Relaxation rate of a facilitated spin chain with additive rates

In equilibrium the sites of an infinite chain independently hold 0 or 1, with probabilities 1/5 and 4/5. Site i is redrawn at a rate equal to the number of the sets {i − 1, i + 1, i + 2}, {i − 1, i + 1, i + 3} and {i + 1, i + 2, i + 3} that hold only 1's. Bound the generator's gap Δ.

All bounds are rounded outwards (lower ones down, upper ones up). The percentage width comes from the printed bounds, as does the percentage after “at least”, which is rounded down.

Minus the generator is H = Σhᵢ, where hᵢ = g(1 − average over site i), and the rate g depends on the context, which is written with a dot for that site. A site with 111 on its right is always mobile, so that string can spread to free any site, and only constants are invariant.

On 2 free sites (in parentheses) between fixed ones, the nonzero blocks of H are
0(00,01,10,11)111: [[4,−4,0,0], [−1,5,0,−4], [0,0,12,−12], [0,−1,−3,4]]/5, characteristic polynomial x(25x³ − 125x² + 168x − 60), eigenvalues 0, 0.574, 1.36, 3.06
0(01,10,11)110 (and 1 more with this spectrum): [[4,0,−4], [0,4,−4], [−1,−1,2]]/5, eigenvalues 0, 4/5, 6/5
0(10,11)101 (and 3 more with this spectrum): [[4,−4], [−1,1]]/5, eigenvalues 0, 1
1(00,01,10,11)111: [[4,−4,0,0], [−1,13,0,−12], [0,0,12,−12], [0,−3,−3,6]]/5, characteristic polynomial x(25x³ − 175x² + 354x − 180), eigenvalues 0, 0.768, 2.54, 3.70
1(01,10,11)110: [[12,0,−12], [0,4,−4], [−3,−1,4]]/5, characteristic polynomial x(25x² − 100x + 72), eigenvalues 0, (10 − 2√7)/5, (10 + 2√7)/5

On 3 free sites, the slowest blocks of H are
0(000,001,010,011,100,101,110,111)111: [[4,−4,0,0,0,0,0,0], [−1,5,0,−4,0,0,0,0], [0,0,12,−12,0,0,0,0], [0,−1,−3,8,0,0,0,−4], [0,0,0,0,4,−4,0,0], [0,0,0,0,−1,13,0,−12], [0,0,0,0,0,0,12,−12], [0,0,0,−1,0,−3,−3,7]]/5, characteristic polynomial x(5x² − 20x + 12)(625x⁵ − 5625x⁴ + 17875x³ − 24635x² + 14544x − 2880), eigenvalues 0, 0.399, (10 − 2√10)/5, 0.853, 1.40, …
0(001,010,011,101,110,111)110: [[4,0,−4,0,0,0], [0,4,−4,0,0,0], [−1,−1,6,0,0,−4], [0,0,0,12,0,−12], [0,0,0,0,4,−4], [0,0,−1,−3,−1,5]]/5, characteristic polynomial x(5x − 4)(125x⁴ − 775x³ + 1550x² − 1184x + 288), eigenvalues 0, 0.468, 4/5, 0.956, 1.65, …
1(000,001,010,011,100,101,110,111)111: [[4,−4,0,0,0,0,0,0], [−1,5,0,−4,0,0,0,0], [0,0,16,−12,0,0,−4,0], [0,−1,−3,16,0,0,0,−12], [0,0,0,0,4,−4,0,0], [0,0,0,0,−1,13,0,−12], [0,0,−1,0,0,0,13,−12], [0,0,0,−3,0,−3,−3,9]]/5, eigenvalues 0, 0.480, 0.758, 1.27, 2.24, …

Upper bounds. A test function Σₓe^(ikx)uₓ gives Δ ≤ f/S, its Dirichlet form over its variance, per site. Below, [w] is 1 where the string w occurs and 0 elsewhere. For u = [000000] at k = 0, f sums probability × rate × |change|² over one direction of each move that contributes: 00000(1→0)111 256/1953125 × 1/5 × 1. S is the Fourier sum of the covariances at all distances, and both come from unrounded values. The best few distinct bounds from each length of string, with k the best multiple of π/2 or π/3 for each u:
u | mean | covariance at distance 0, 1, … | k | S | f | Δ ≤
[0] | 1/5 | 4/25 | 0 | 4/25 | 768/3125 | 192/125
[00] | 1/25 | 24/625, 4/625 | 0 | 32/625 | 256/15625 | 8/25
[11] | 16/25 | 144/625, 64/625 | π | 16/625 | 256/15625 | 16/25
[000] | 1/125 | 124/15625, 24/15625, 4/15625 | 0 | 36/3125 | 256/78125 | 64/225
[100] | 4/125 | 484/15625, −16/15625, −16/15625 | π/2 | 516/15625 | 1024/78125 | 256/645
[0000] | 1/625 | 0.00160, 0.000317, 24/390625, 4/390625 | 0 | 928/390625 | 256/390625 | 8/29
[00000] | 1/3125 | 0.000320, 0.0000639, 0.0000127, 2.46×10⁻⁶, … | 0 | 0.000479 | 0.000131 | 0.274
[000000] | 1/15625 | 0.0000640, 0.0000128, 2.56×10⁻⁶, 5.08×10⁻⁷, … | 0 | 23424/244140625 | 256/9765625 | 50/183
Optimizing u on 2, 3, 7, 9 sites (2, 4, 64, 256 parameters, 0.3 s) gives Δ ≤ 0.319, 0.250, 0.169, 0.154 at k = 0.

Lower bounds. Let εₘ be the least nonzero level of m consecutive terms with the worst fixed boundary. Terms more than 3 apart commute, so their products are ≥ 0, and ‖h‖ ≤ 3. Squaring the block and adding its translates, as Knabe did, then gives Δ ≥ (mεₘ − 3² × 3)/(m − 3), which no length below makes positive. More flexibly, a semidefinite program makes Σᵢⱼhᵢhⱼ/(m − |i − j|) − γΣhᵢ/m + Y⊗1 − 1⊗Y ≥ 0 on the block, where Y acts on the excited states of m − 1 terms, within each class of strings that they connect. Over all translates Y cancels and only distant products are missing, so H² ≥ γH and Δ ≥ γ.
m | largest matrix | εₘ ≥ | that boundary | unknowns in Y | γ | seconds
4 | 16 | 0.2983 | 0…111 | 123 | fails (≈ −0.074) | 0.05
5 | 32 | 0.2411 | 0…111 | 554 | 0.0603 | 0.4
6 | 64 | 0.2086 | 0…111 | 2359 | 0.0921 | 5
7 | 128 | 0.1885 | 0…111 | – | not run | 0.07
8 | 256 | 0.1749 | 0…111 | – | not run | 0.2

What mattered at m = 5. Each version of that inequality is limited by a worst block state (uncertified), whose products at distance 0, 1, … add up to about the best γ, in units of its energy. With Y = 0 it has 45, 30, 4, 11, 10% of its energy on successive terms, whereas Y forces equal shares.
version | % of its energy in the leading contexts | products by distance | γ
Y = 0 | 0·111: 80, 1·111: 19, 1·101: 1, the rest: <1 | 1.380, −0.387, −0.298, −1.177, 0.046 | none
no products beyond distance 3 | 0·111: 79, 1·111: 16, 1·101: 3, 1·110: 2 | 1.319, −0.684, −0.188, −0.482 | none
full | 0·111: 86, 1·111: 10, 1·101: 3, 1·110: 1 | 1.2102, −0.5934, −0.2140, −0.3822, 0.0398 | 0.0603

So 0.0921 ≤ Δ ≤ 0.154, a width of 40% of the upper bound. The level ε₈ exceeds Δ by at least 13%.